A ladder of bounds on the lowest ¹A′, ³A′ and ³A″ levels of HeH₃³⁺ (R × 3R/2 rectangle, R = 1.5 bohr)

Two electrons move in the continuum around fixed nuclei: He, H(1), H(2) and H(3) go round a rectangle, whose side He–H(1) is R and whose side H(1)–H(2) is 3R/2, where R = 1.5. In atomic units Ĥ = h₁ + h₂ + 1/r₁₂, with h = −∇²/2 − 2/r_He − 1/r_H(1) − 1/r_H(2) − 1/r_H(3). Energies omit the nuclear repulsion, 1/1.5 + 2/1.5 + 1/2.25 + 2/2.25 + 1/2.704 + 2/2.704 ≈ 4.443. The point group is Cs, with He at (1.08, 0, 0), H(1) at (0.25, 1.25, 0), H(2) at (−1.62, 0, 0) and H(3) at (−0.79, −1.25, 0). In each of the sectors ¹A′ (totally symmetric), ³A′ and ³A″ (transforming like z), the levels are E₀ ≤ E₁ ≤ …, with each multiplet counted once. Enclose E₀.

Bounds are rounded outwards (lower ones and ρ down, upper ones up). Percentage gaps come from the printed numbers.

The simplest bound unites the centres. With the hydrogen-like g_A = −∇²/2 − 5/r_A, h = (2/5)g_He + (1/5)g_H(1) + (1/5)g_H(2) + (1/5)g_H(3), so dropping the repulsion and filling each g's shells gives at least −25 for singlets (1s²) and −15.625 for triplets (1s 2s). The states of h below −0.612 are counted by the eigenvalues above 1 of its Birman–Schwinger kernel. Expanding that in 2024 Sturmians, with a bound on the rest, shows that eigenvalue number 29 is at most 0.973, so there are only 28: 19×a′ + 9×a″. Gaussian orbitals |i⟩ approximate those, and 3×a″ + 8×a′ more allow for correlation. Bounds on their residuals prove h ≥ Σ eᵢ|i⟩⟨i| − 0.612(1 − P), where P projects on all 39. These are the main ones used below, with their radius about the centre of charge, their mean inverse distance from each kind of centre (which shows where they sit) and their e:

orbital | √⟨r²⟩ | ⟨1/r_He⟩ | ⟨1/r_H(1)⟩ | ⟨1/r_H(2)⟩ | ⟨1/r_H(3)⟩ | e
1a′ | 1.28 | 1.91 | 0.75 | 0.40 | 0.47 | −3.536
2a′ | 1.64 | 0.62 | 0.52 | 0.95 | 0.92 | −2.505
3a′ | 1.73 | 0.68 | 1.10 | 0.46 | 0.58 | −2.177
1a″ | 1.97 | 0.61 | 0.54 | 0.43 | 0.46 | −1.748
4a′ | 2.1 | 0.54 | 0.51 | 0.90 | 0.67 | −1.661
5a′ | 2.5 | 0.60 | 0.53 | 0.41 | 0.49 | −1.513
2a″ | 2.6 | 0.45 | 0.40 | 0.46 | 0.45 | −1.250
3a″ | 2.8 | 0.40 | 0.43 | 0.36 | 0.38 | −1.141
4a″ | 4.0 | 0.34 | 0.32 | 0.28 | 0.29 | −0.941

¹A′ has 27·28/2 (a′⊗a′) + 12·13/2 (a″⊗a″) = 456 configurations. ³A′ has 27·26/2 (a′⊗a′) + 12·11/2 (a″⊗a″) = 417 configurations. ³A″ has 27·12 (a′⊗a″) = 324 configurations. Without repulsion a configuration has its bare energy, the sum of its e. A state with an electron outside P is only known to lie above −3.536 − 0.612 = −4.148, a ceiling on every bound from these orbitals. Bazley's projection restores part of the repulsion: by Cauchy–Schwarz, 1/r₁₂ is at least the operator that is (Q r₁₂ Q)⁻¹ on a set Q of configurations and 0 elsewhere, so that replacement lowers every level.

Alone in Q, a configuration is lifted by 1/⟨r₁₂⟩, which is less than its true ⟨1/r₁₂⟩, while the others stay at their bare energies. The lowest few are:

sector | configuration | bare | ⟨r₁₂⟩ | bare + 1/⟨r₁₂⟩ | ⟨1/r₁₂⟩
¹A′ | (1a′)² | −3.536 − 3.536 = −7.072 | 1.146 | −6.20 | 1.20
¹A′ | 1a′ 2a′ | −3.536 − 2.505 = −6.041 | 2.153 | −5.58 | 0.629
¹A′ | 1a′ 3a′ | −3.536 − 2.177 = −5.713 | 1.782 | −5.15 | 0.740
¹A′ | 1a′ 4a′ | −3.536 − 1.661 = −5.197 | 2.560 | −4.81 | 0.525
³A′ | 1a′ 2a′ | −3.536 − 2.505 = −6.041 | 2.360 | −5.62 | 0.478
³A′ | 1a′ 3a′ | −3.536 − 2.177 = −5.713 | 2.044 | −5.22 | 0.565
³A′ | 1a′ 4a′ | −3.536 − 1.661 = −5.197 | 2.611 | −4.81 | 0.449
³A′ | 1a′ 5a′ | −3.536 − 1.513 = −5.049 | 2.361 | −4.63 | 0.514
³A″ | 1a′ 1a″ | −3.536 − 1.748 = −5.284 | 2.164 | −4.82 | 0.542
³A″ | 1a′ 2a″ | −3.536 − 1.250 = −4.786 | 2.847 | −4.43 | 0.419
³A″ | 1a′ 3a″ | −3.536 − 1.141 = −4.677 | 2.899 | −4.33 | 0.400
³A″ | 1a′ 4a″ | −3.536 − 0.941 = −4.477 | 3.777 | −4.21 | 0.324

With Q made of all configurations of the lowest orbitals (30 s in all), each sector's first two levels are bounded as follows:

orbitals | size of Q in ¹A′ | E₀ ≥ | E₁ ≥ | size of Q in ³A′ | E₀ ≥ | E₁ ≥ | size of Q in ³A″ | E₀ ≥ | E₁ ≥
1 | 1 | −6.200 | −6.041 | 0 | −6.041 | −5.713 | 0 | −5.284 | −4.786
2 | 3 | −6.190 | −5.713 | 1 | −5.713 | −5.618 | 0 | −5.284 | −4.786
3 | 6 | −6.183 | −5.537 | 3 | −5.618 | −5.220 | 0 | −5.284 | −4.786
4 | 7 | −6.180 | −5.537 | 3 | −5.618 | −5.220 | 3 | −4.822 | −4.786
6 | 16 | −6.168 | −5.521 | 10 | −5.604 | −5.216 | 5 | −4.820 | −4.786
9 | 31 | −6.156 | −5.512 | 22 | −5.601 | −5.209 | 14 | −4.814 | −4.677
13 | 55 | −6.153 | −5.509 | 42 | −5.599 | −5.202 | 36 | −4.805 | −4.417
28 | 235 | −6.145 | −5.503 | 207 | −5.596 | −5.197 | 171 | −4.802 | −4.408
33 | 331 | −6.131 | −5.495 | 298 | −5.591 | −5.194 | 230 | −4.796 | −4.407
39 | 456 | −6.098 | −5.480 | 417 | −5.587 | −5.181 | 324 | −4.789 | −4.398

For a normalized ψ of K symmetrized correlated Gaussians, λ = ⟨Ĥ⟩ is an upper bound and r = (Ĥ − λ)ψ is the residual. If λ < ρ ≤ E₁, then (Ĥ − E₀)(Ĥ − ρ) ≥ 0, which gives Temple's E₀ ≥ λ − ‖r‖²/(ρ − λ). Even with half its kinetic energy, h is certified to stay above −6.1. So with T the electrons' kinetic energy and any s > 0, Ĥ + c ≥ (T + s)/2 for c = 12.2 + s/2. Dividing the product by Ĥ + c discounts the residual's short wavelengths, and gives the weighted bound E₀ ≥ λ − μ(ρ + c)/(ρ − λ) for a certified μ ≥ 2⟨r|(T + s)⁻¹|r⟩. Both norms are rounded up far enough to cover the rounding of λ.

¹A′ has ρ = −5.48, s = 2 and c = 13.2:

K | λ | ‖r‖² | μ | Temple's bound | weighted bound | seconds
4 | −5.969 | 4.62 | 0.115 | −15.42 | −7.785 | 0.2
8 | −6.013 | 3.56 | 0.0581 | −12.70 | −6.855 | 0.3
16 | −6.035 | 2.05 | 0.0200 | −9.73 | −6.314 | 0.8
32 | −6.0436 | 1.17 | 0.00516 | −8.12 | −6.1143 | 1.6
64 | −6.0454 | 0.553 | 0.000883 | −7.024 | −6.0575 | 4.2
128 | −6.04579 | 0.248 | 0.000118 | −6.485 | −6.04741 | 13
256 | −6.045838 | 0.0980 | 1.60×10⁻⁵ | −6.220 | −6.046057 | 47

In the last row ρ − λ = 0.565838, so the weighted bound subtracts 1.60×10⁻⁵·7.72/0.565838 ≤ 0.000219.

³A′ has ρ = −5.181, s = 2 and c = 13.2:

K | λ | ‖r‖² | μ | Temple's bound | weighted bound | seconds
4 | −5.495 | 3.78 | 0.117 | −17.6 | −8.483 | 0.2
8 | −5.546 | 2.73 | 0.0527 | −13.03 | −6.704 | 0.3
16 | −5.569 | 1.78 | 0.0203 | −10.16 | −5.989 | 0.7
32 | −5.5776 | 1.14 | 0.00572 | −8.46 | −5.6933 | 1.6
64 | −5.5797 | 0.539 | 0.000958 | −6.94 | −5.5990 | 4.5
128 | −5.58008 | 0.259 | 0.000156 | −6.230 | −5.58322 | 13
256 | −5.580139 | 0.0925 | 2.09×10⁻⁵ | −5.812 | −5.580559 | 50

In the last row ρ − λ = 0.399139, so the weighted bound subtracts 2.09×10⁻⁵·8.019/0.399139 ≤ 0.000420.

³A″ has ρ = −4.398, s = 2 and c = 13.2:

K | λ | ‖r‖² | μ | Temple's bound | weighted bound | seconds
4 | −4.729 | 3.05 | 0.0666 | −13.95 | −6.501 | 0.2
8 | −4.764 | 1.83 | 0.0272 | −9.77 | −5.419 | 0.6
16 | −4.775 | 1.28 | 0.0101 | −8.18 | −5.011 | 1.4
32 | −4.7798 | 0.651 | 0.00282 | −6.49 | −4.8449 | 3.1
64 | −4.7807 | 0.339 | 0.000625 | −5.667 | −4.7951 | 8.3
128 | −4.78099 | 0.189 | 0.000184 | −5.275 | −4.78522 | 25
256 | −4.78103 | 0.118 | 0.000101 | −5.090 | −4.78336 | 65

In the last row ρ − λ = 0.38303, so the weighted bound subtracts 0.000101·8.802/0.38303 ≤ 0.00233.

Here are the lower bounds together. In brackets is each one's gap to the best upper bound, relative to the ionization energy (the ion's ground energy, from a separate trial function, less this level's upper bound: −3.535 + 6.045 = 2.510 for ¹A′, −3.535 + 5.580 = 2.045 for ³A′, −3.535 + 4.781 = 1.246 for ³A″).

method | ¹A′ | ³A′ | ³A″
united centres | −25 (755%) | −15.625 (491%) | −15.625 (870%)
bare | −7.072 (41%) | −6.041 (23%) | −5.284 (40%)
Bazley, one configuration | −6.200 (6.1%) | −5.713 (6.5%) | −4.822 (3.3%)
Bazley, 39 orbitals | −6.098 (2.1%) | −5.587 (0.34%) | −4.789 (0.64%)
Temple | −6.220 (6.9%) | −5.812 (11%) | −5.090 (25%)
weighted | −6.046057 (0.0087%) | −5.580559 (0.021%) | −4.78336 (0.19%)
E₀ ∈ | [−6.046057, −6.045838] | [−5.580559, −5.580139] | [−4.78336, −4.78103]

³A′ − ¹A′ is in [0.465279, 0.465918], and the first row whose bound on ³A′ proves that order is "bare". ³A″ − ¹A′ is in [1.262478, 1.265027], and the first row whose bound on ³A″ proves that order is "bare". Adding at least 4.442 for the centres puts ¹A′ above −1.605, at least 1.242 above separated ground-state He + H⁺ + H⁺ + H⁺ (at most −(2 − 5/16)² ≤ −2.847, by a screened 1s² trial function). Adding at least 4.442 for the centres puts ³A′ above −1.139, at least 1.361 above separated ground-state He⁺ + H + H⁺ + H⁺ (−2 − 1/2 = −2.5). The lowest triplet is ³A′, as the same methods give ³A″ ≥ −4.78336. The last trial functions have these means, which are not bounds (Σ runs over the electrons, and equivalent centres are averaged):

state | kinetic energy | r₁₂ | 1/r₁₂ | Σ1/r_He | Σ1/r_H(1) | Σ1/r_H(2) | Σ1/r_H(3)
¹A′ | 2.781 | 1.56 | 0.855 | 3.106 | 1.532 | 0.907 | 1.029
³A′ | 2.918 | 2.53 | 0.439 | 2.459 | 1.215 | 1.398 | 1.407
³A″ | 2.518 | 2.52 | 0.460 | 2.378 | 1.230 | 0.847 | 0.926